Which solvable potential comes closest to an ion with a frozen exponential core?

In the continuum in three dimensions, H = −½∇² + V(r) in atomic units, with V(r) = −6/r − 2(1/r + 3)e^(−6r). With n radial nodes, bound the levels (n = 2, ℓ = 1), (n = 0, ℓ = 4), (n = 3, ℓ = 0) and (n = 0, ℓ = 6) by pointwise comparison with solvable potentials. Errors, in brackets, are relative to the binding energy.

Bounds are rounded outwards (lower ones down, upper ones up). Errors and the gap come from the printed numbers; errors marked "under" are worst cases, rounded up.

Let U be V plus the centrifugal term. If U − W ≥ c everywhere, min–max puts each level above c plus W's level, and U − W ≤ c puts it below. Each c is proved in interval arithmetic, for rounded parameters. Only some of the forms tried are listed. On each side the last is the best, leaving aside any that barely improves on a simpler one. Errors are measured from the middle of the node count's interval.

For n = 2, ℓ = 1, U = −6/r − 2(1/r + 3)e^(−6r) + 1/r², and a validated node count gives −1.1731 < E < −1.1730.
- The Kratzer form, W = ½[s(s − 1)/r² − b/r], has the level ½[−b²/(2n + 2s)²]. With s = 1.83 and b = 11.7: W = 0.75945/r² − 5.85/r and U − W ≥ −0.0234, tightest at r ≈ 3.2. Adding ½[−(11.7/7.66)²] ≈ −1.1665 gives E ≥ −1.190 (1.4%).
- The oscillator form, W = ½[s(s − 1)/r² + b²r²], has the level ½[b(4n + 2s + 1)]. With s = 2 and b = 0.132: W = 1/r² + 0.008712r² and U − W ≤ −1.284, tightest at r ≈ 7.0. Adding ½[0.132·13] ≈ 0.858 gives E ≤ −0.42 (64%).
- Coulomb, with s = 2 and b = 12: W = 1/r² − 6/r and U − W ≤ 0, tightest at r = ∞. Adding ½[−(12/8)²] ≈ −1.1250 gives E ≤ −1.125 (4.1%).
- From above, the search found no gain from moving s away from 2 in the Coulomb and oscillator forms.
The gap is 5.5%. This is how far the two best curves lie from U:
r | 0.45 | 1.9 | 3.8 | 4.9 | 6.2
probability inside r | 2% | 15% | 50% | 85% | 98%
Kratzer, below | 0.1760 | 0.0110 | 0.0006 | 0.0028 | 0.0055
Coulomb, above | 0.7019 | 0.0001 | 8×10⁻¹⁰ | 1×10⁻¹² | under 10⁻¹²

For n = 0, ℓ = 4, U = −6/r − 2(1/r + 3)e^(−6r) + 10/r², and a validated node count gives −0.72000798 < E < −0.72000797.
- Kratzer, with s = 4.95 and b = 11.8: W = 9.77625/r² − 5.9/r and U − W ≥ −0.01118, tightest at r ≈ 4.5. Adding ½[−(11.8/9.9)²] ≈ −0.71034 gives E ≥ −0.7216 (0.22%).
- Oscillator, with s = 5 and b = 0.22: W = 10/r² + 0.0242r² and U − W ≤ −1.8049, tightest at r ≈ 5.0. Adding ½[0.22·11] ≈ 1.2100 gives E ≤ −0.594 (18%).
- Coulomb, with s = 5 and b = 12: W = 10/r² − 6/r and U − W ≤ 0, tightest at r = ∞. Adding ½[−(12/10)²] ≈ −0.72000000 gives E ≤ −0.7200000 (0.0011%).

For n = 3, ℓ = 0, U = −6/r − 2(1/r + 3)e^(−6r), and a validated node count gives −1.2157 < E < −1.2156.
- Coulomb, with s = 1 and b = 16: W = −8/r and U − W ≥ 0, tightest at r = ∞. Adding ½[−(16/8)²] ≈ −2.000 gives E ≥ −2.00 (65%).
- Kratzer, with s = 0.74 and b = 13.1: W = −0.0962/r² − 6.55/r and U − W ≥ 0, tightest at r = ∞. Adding ½[−(13.1/7.48)²] ≈ −1.534 gives E ≥ −1.54 (27%).
- The Eckart form, W = ½[s(s − 1)α²/sinh²(αr) − bα coth(αr)], has the level ½[−b²/(2n + 2s)² − α²(n + s)²] if b > 2α(n + s)². With α = 0.22, s = 0.93 and b = 14.4: W = −0.00157542/sinh²(0.22r) − 1.584 coth(0.22r) and U − W ≥ 0.736, tightest at r ≈ 3.4. Adding ½[−(14.4/7.86)² − 0.8646²] ≈ −2.052 gives E ≥ −1.32 (8.6%).
- Coulomb, with s = 1 and b = 12: W = −6/r and U − W ≤ 0, tightest at r = ∞. Adding ½[−(12/8)²] ≈ −1.1250 gives E ≤ −1.125 (7.5%).

For n = 0, ℓ = 6, U = −6/r − 2(1/r + 3)e^(−6r) + 21/r², and a validated node count gives −0.367346941 < E < −0.367346939.
- Kratzer, with s = 6.96 and b = 11.9: W = 20.7408/r² − 5.95/r and U − W ≥ −0.002412, tightest at r ≈ 10. Adding ½[−(11.9/13.92)²] ≈ −0.365414 gives E ≥ −0.36783 (0.13%).
- Oscillator, with s = 7 and b = 0.0871: W = 21/r² + 0.003793205r² and U − W ≤ −0.9732, tightest at r ≈ 9.3. Adding ½[0.0871·15] ≈ 0.6533 gives E ≤ −0.319 (13%).
- Coulomb, with s = 7 and b = 12: W = 21/r² − 6/r and U − W ≤ 0, tightest at r = ∞. Adding ½[−(12/14)²] ≈ −0.36734693878 gives E ≤ −0.3673469387 (under 7×10⁻⁷%).

By these comparisons, the step from (n = 3, ℓ = 0) up to (n = 2, ℓ = 1) is between −0.07 and 0.20, which leaves their order open.